Weighted clusters for the spin-1/2 ring-exchange model on the rhombus-decorated square lattice, K = 0.1

Spins 1/2 sit on the infinite square lattice with every bond replaced by two paths of two bonds. Its 2D cell has five sites (A, B1 to B4), and B1(0,1) is B1 shifted by (0,1) cells. Each cell's eight bonds are equivalent, with J = 1: A–B1, A–B1(0,1), A–B2, A–B2(1,0), A–B3, A–B3(−1,0), A–B4, A–B4(0,1).
H = Σ J Sᵢ·Sⱼ + K Σ R counts each bond once, with K = 0.1 and ħ = 1. Each cell has a term R on the rings A–B1(0,1)–A(0,1)–B4(0,1) and A–B2(1,0)–A(1,0)–B3. It is the cyclic permutation of the four spins plus its inverse. Bound the ground-state energy per site, e.

Bounds are rounded outwards (lower ones down, upper ones up). Gaps and percentages come from the printed numbers.

Let c be the mean of ⟨S·S⟩ over the bonds and r that of ⟨R⟩ over the rings. Then e = 1.6 c + 0.04 r. One bond has S·S = −3/4, 1/4 at total spin 0, 1, with levels −0.75, 0.25. R lies between −2 and 2. Term by term, e ≥ −(8/5) × 0.75 − (2/5) × 0.2 = −1.2800.

Any state bounds e from above. These repeat a unit along the given cell vectors, perhaps with commuting or disjoint gates on top, so that interval arithmetic can evaluate them on the infinite lattice.
optimized unit | repeated by | e ≤
five unentangled spins | (1,0) (0,1) | −0.4 + 10⁻⁶
one 15-site cluster | (1,0) (0,3) | −0.4609
one 15-site cluster joined by three 4-site gates | (1,0) (0,3) | −0.4875

For Anderson's cluster bound, spread one cell's total couplings, 8 for c and 0.2 for r, over the matching terms in a cluster, to make an operator W. Averaged over its symmetry copies, ⟨W⟩ = 5e in the ground state, so e ≥ λ/5 for its lowest eigenvalue λ. The weights can be tuned, and other terms added with weights that cancel over equivalent places, since neither changes that average. These are six of 41 clusters tried with tuned weights, each the best trade-off of bound and simplicity in its size range, except IV, picked as a weaker contrast:
I, a bond with four of its eight neighbours: A, B1, B4, A(0,−1), B1(0,1), B4(0,1)
II, a bond with six of its eight neighbours: A, B1, B4, A(0,−1), B3, B3(−1,0), B2, B2(1,0)
III, A with its eight neighbours and two further sites: A, B1, B2, B2(1,0), B1(0,1), B3, B3(−1,0), B4, B4(0,1), A(1,0), A(−1,0)
IV, an octagon with four of its 20 neighbours: A, B1, A(0,−1), B2(0,−1), A(−1,−1), B1(−1,0), A(−1,0), B2, B4, B3(−1,0), B4(−1,0), B3(−1,−1)
V, A with its eight neighbours and four further sites: A, B1, B2, B3, B4, B1(0,1), B2(1,0), B3(−1,0), B4(0,1), A(1,0), A(−1,0), A(0,1), A(0,−1)
VI, a bond with its eight neighbours and six further sites: A, B1, B4, A(0,−1), B1(0,1), B4(0,1), B3, B3(−1,0), A(0,1), B2, B2(1,0), B1(0,−1), B4(0,−1), A(1,0), A(−1,0), A(0,−2)

The table has certified lower bounds on e, with the number of free weights in brackets. The gap is from a row's best bound to the best trial state's energy, relative to 0.4975, that state's depth below the infinite-temperature energy 0.01.
cluster | sites | bonds | equal weights | tuned weights | added pair terms | added four-site terms | gap | seconds
I | 6 | 6 | −0.6230 | −0.5925 (2) | −0.5925 (3) | −0.5925 (6) | 21% | <0.1
II | 8 | 8 | −0.5677 | −0.5365 (2) | −0.5365 (3) | −0.5350 (6) | 9.5% | 0.3
III | 11 | 12 | −0.5584 | −0.5015 (2) | −0.5010 (5) | −0.4995 (34) | 2.4% | 0.9
IV | 12 | 16 | −0.5660 | none free | none free | none free | 16% | 0.1
V | 13 | 16 | −0.5921 | −0.4993 (1) | none free | none free | 2.4% | 0.6
VI | 16 | 20 | −0.5861 | −0.4990 (10) | −0.4939 (33) | not run | 1.3% | 36
On VI, tuned weights close 88% of the gap from −0.5861 and added pair terms 5.2%. The 11 sites of III beat the 12 of IV by 0.0665.

Number the sites of V from 1 to 13. Each row's terms share its weight evenly.
for | terms | equal weight | mean in a ground state of that W | tuned weight
c | 1–2, 1–3, 1–4, 1–5, 1–6, 1–7, 1–8, 1–9 | 4 | −0.284 | 7.7
c | 2–13, 3–11, 4–10, 5–13, 6–12, 7–10, 8–11, 9–12 | 4 | −0.480 | 0.3
r | 1–6–12–9, 1–7–10–4, 11–3–1–8, 13–2–1–5 | 0.2 | 0.466 | 0.2
Equal weights let c be −0.480 on 2–13 but −0.284 on the equivalent 1–2. Tuning gives these two terms the weights 0.038 and 0.96, and both means become −0.311 in a mixture of the tuned W's lowest states. For total Sᶻ = 1/2, 3/2, 5/2, 7/2, 9/2, W's lowest levels are −2.4963, −2.4963, −2.4821, −2.4602, −2.4295, and no other sector goes below the least of them. With these rounded weights, interval Cholesky factorization proves W ≥ −2.4964, so e ≥ −0.4993.

The best lower bound is the table's entry for VI with added pair terms, whose certificate isn't printed. So −0.4939 ≤ e ≤ −0.4875, which is 0.0875 to 0.0939 below the unentangled state's −0.4. Diagonalizing 20 sites with periods (2,0) (0,2) gives an uncertified −0.4929.
uncertified mean | optimum of cluster VI | best trial state | difference × coefficient in e
c | −0.3083 | −0.3064 | 0.0030
r | −0.0141 | 0.0687 | 0.0033
The last column adds up to 0.0063, which differs from cluster VI's gap of 0.0064 owing to rounding.

Retuning cluster V, without added terms, at other values of K gives these bounds, beside its uncertified means:
K | e ≥ | c | r
−0.5 | −0.5639 | −0.29 | 0.53
−0.3 | −0.5274 | −0.30 | 0.37
−0.1 | −0.5051 | −0.31 | 0.18
0.3 | −0.5121 | −0.30 | −0.29
0.5 | −0.5467 | −0.27 | −0.61
0.9 | −0.6613 | −0.23 | −0.81
Used as a trial state at another K, the original ground state has energy e + (0.4 r)(K − 0.1), which can't be below that row's bound. Since e ≤ −0.4875, K = 0.3 gives r ≥ (−0.5121 + 0.4875)/0.08 ≥ −0.308 and K = −0.1 gives r ≤ (−0.5051 + 0.4875)/(−0.08) ≤ 0.220.